A particle in a polyomino of 14 squares with one partition

· A B · ·
C D E · ·
F G H I ·
J K L M N

A to N are unit squares. A wall of zero thickness stands between E and H. Bound the lowest eigenvalue λ of the continuum −∇² in the lettered region, with ψ = 0 on its walls. How much does λ rise when one square is removed?

Bounds, including those on each rise, are rounded outwards (lower ones down, upper ones up). Gaps and rises come from the printed bounds.

Enlarging the region lowers λ, so the enclosing 5×4 box gives λ ≥ π²(1/25 + 1/16) ≥ 1.011. Rounding it into a disc of the same area 14 also lowers it (Faber–Krahn), so λ ≥ 2.4048²π/14 ≥ 1.297. Along a wall-to-wall chord of length ℓ, the kinetic energy is at least π²/ℓ² per unit probability. Summed over the axis-parallel chords through a point, 1/ℓ² is 1/25 + 1/16 = 41/400 in K; 1/16 + 1/16 = 1/8 in G; 1/25 + 1/9 = 34/225 in J; 1/16 + 1/9 = 25/144 in D and F; 1/9 + 1/9 = 2/9 in C; 1/25 + 1/4 = 29/100 in L and M; and no less in A, B, E, H, I and N. So λ ≥ 41π²/400 ≥ 1.011.

The inscribed 4×2 rectangle FGHIJKLM gives λ ≤ 5π²/16 ≤ 3.085. A better trial state mixes the normalized ground states of three rectangles, each extended by zero: u₁ on FGHIJKLM (4×2, level 3.085), u₂ on CDFGJK (2×3, level 3.565) and u₃ on ABDE (2×2, level 4.935). Where they overlap, (∫uᵢuⱼ, ∫∇uᵢ·∇uⱼ) is (0.486, 0.834) for u₁u₂; (0.0593, −0.353) for u₂u₃. These are rounded to the safe side, and ψ = 10u₁ + 7u₂ + 2u₃ has ∫ψ² ≥ 222.7004 and ∫|∇ψ|² ≤ 609.801, so λ ≤ 2.739.

Hersch's method gives each shared edge its own number p, and adds p∫ψ² over that edge to the energy on one side and −p∫ψ² on the other, which changes nothing in total. Each square then separates into intervals with these Robin coefficients at their ends (∞ at walls), and λ is at least the lowest square's level. The table gives each interval's two coefficients and its ground state, with rounded constants and coordinates measured within the square, and adds up the exact levels, each rounded down.

square | x ends: ground state | y ends: ground state | level ≥
A | (∞, 0.4): sin(1.79x) | (−1.3, ∞): sinh(0.978(1−y)) | 3.206 − 0.956 = 2.250
B | (−0.4, ∞): sin(1.26(1−x)) | (−0.8, ∞): sin(0.759(1−y)) | 1.598 + 0.576 = 2.174
C | (∞, −0.8): sin(0.759x) | (−0.4, ∞): sin(1.26(1−y)) | 0.576 + 1.598 = 2.174
D | (0.8, 1.5): cos(1.36x − 0.53) | (−0.4, 1.3): sin(0.539(1−y) + 0.39) | 1.859 + 0.290 = 2.149
E | (−1.5, ∞): sinh(1.29(1−x)) | (∞, 0.8): sin(1.96y) | −1.659 + 3.836 = 2.177
F | (∞, −0.6): sin(1.05x) | (0.7, 0.4): cos(0.995y − 0.61) | 1.108 + 0.990 = 2.098
G | (0.6, 0.9): cos(1.15x − 0.48) | (0.5, 0.4): cos(0.914y − 0.50) | 1.315 + 0.834 = 2.149
H | (−0.9, 0.9): exp(−0.9x) | (0.3, ∞): sin(1.74(1−y)) | −0.810 + 3.032 = 2.222
I | (−0.9, ∞): sin(0.542(1−x)) | (−0.2, ∞): sin(1.43(1−y)) | 0.294 + 2.050 = 2.344
J | (∞, −0.5): sin(1.17x) | (∞, −0.7): sin(0.921y) | 1.358 + 0.847 = 2.205
K | (0.5, 0.3): cos(0.861x − 0.53) | (∞, −0.5): sin(1.17y) | 0.741 + 1.358 = 2.099
L | (−0.3, 1): sin(0.568(1−x) + 0.52) | (∞, −0.3): sin(1.35y) | 0.322 + 1.829 = 2.151
M | (−1, 2.8): sinh(0.797(1−x) + 0.29) | (∞, 0.2): sin(1.69y) | −0.635 + 2.851 = 2.216
N | (−2.8, ∞): sinh(2.78(1−x)) | (∞, ∞): sin(πy) | −7.720 + 9.869 = 2.149

Hence λ ≥ 2.098, set by F. Subdividing tightens this. Each row below uses the optimal p on its grid for the lower bound, and Rayleigh–Ritz with piecewise biquadratic functions for the upper one. Graded parts grow as 1:3:5:… from both ends.

parts per side | numbers p | functions | lower | upper | gap/upper | time
1 | 18 | 37 | 2.156 | 2.450 | 12% | 8 ms
2 equal | 92 | 185 | 2.251 | 2.414 | 6.8% | 20 ms
4 equal | 408 | 817 | 2.311 | 2.397 | 3.6% | 40 ms
8 equal | 1712 | 3425 | 2.345 | 2.389 | 1.8% | 0.2 s
8 graded | 1712 | 3425 | 2.362 | 2.383 | 0.88% | 0.2 s
16 graded | 7008 | 14017 | 2.3745 | 2.3806 | 0.26% | 0.8 s

The certificate's 2.098 closes 74% of the gap between Faber–Krahn's 1.297 and the upper bound 2.3806.

Removing a square can only raise λ. The same method encloses the new level, here for seven of the squares, favouring the well-occupied ones, beside the (uncertified) probability that each held before. Rises are measured from [2.3745, 2.3806].

removed | probability | lower | upper | rise
C | 4.3% | 2.825 | 2.833 | 18% to 20%
D, which cuts off ABE | 11% | 3.021 | 3.023 | 26% to 28%
F | 13% | 3.306 | 3.316 | 38% to 40%
G | 31% | 4.493 | 4.502 | 88% to 90%
I | 1.3% | 2.494 | 2.506 | 4.7% to 5.6%
K | 14% | 3.447 | 3.469 | 44% to 47%
L | 8.0% | 2.898 | 2.914 | 21% to 23%